Bound states of a waveguide link with two leads

← A
· ↓

The lettered column is 10 wide, and the row is 9 high. Each arrow continues its row or column to infinity. With hard walls, bound the eigenvalues λₙ of −∇² below the continuum.

Bounds are rounded outwards (lower ones down, upper ones up). Gaps and percentages come from the printed numbers.

The leads are 9 and 10 wide, so the continuum's edge is π²/100 = 0.09869604. Cutting off the leads and separating these pieces, with Neumann conditions on all sides that aren't entirely wall, can only lower any level that lies below the edge:

piece | size | hard on | levels/π²
A | 10×9 | right, top | (1/20)² + (1/18)² = 181/32400; too high: (3/20)² + (1/18)² = 829/32400

With one value below 1/100, at most one level lies there. Hard walls around A give 181/8100, too high to show binding.

Cut each lead off. A hard wall at the cut raises the levels. A Robin wall with the coefficient κ = √(t − ε), where t is that lead's threshold, can only lower any level that lies below the energy ε. With ε at the edge, finite elements (Lehmann–Goerisch from below, Ritz from above) bracket the count:

lead kept, in widths | Robin levels ≥ | hard levels ≤ | count | time
0 | 0.07799, 0.2810 | 0.2206 | 0 to 1 | 0.2 s
1/2 | 0.09643, 0.1610 | 0.1209 | 0 to 1 | 0.2 s
3/2 | 0.09742, 0.1171 | 0.1020 | 0 to 1 | 0.2 s

Putting ε at the level gives the lower bound below, and trial tails that decay at the rate κ give the upper one. Binding is the edge minus the upper bound.

n | widest lead's κ | lower | upper | binding/edge | gap/binding
1 | 0.02279 | 0.0981743 | 0.0981759 | 0.53% | 0.31%

So exactly one level lies below the edge, and the hard walls miss it.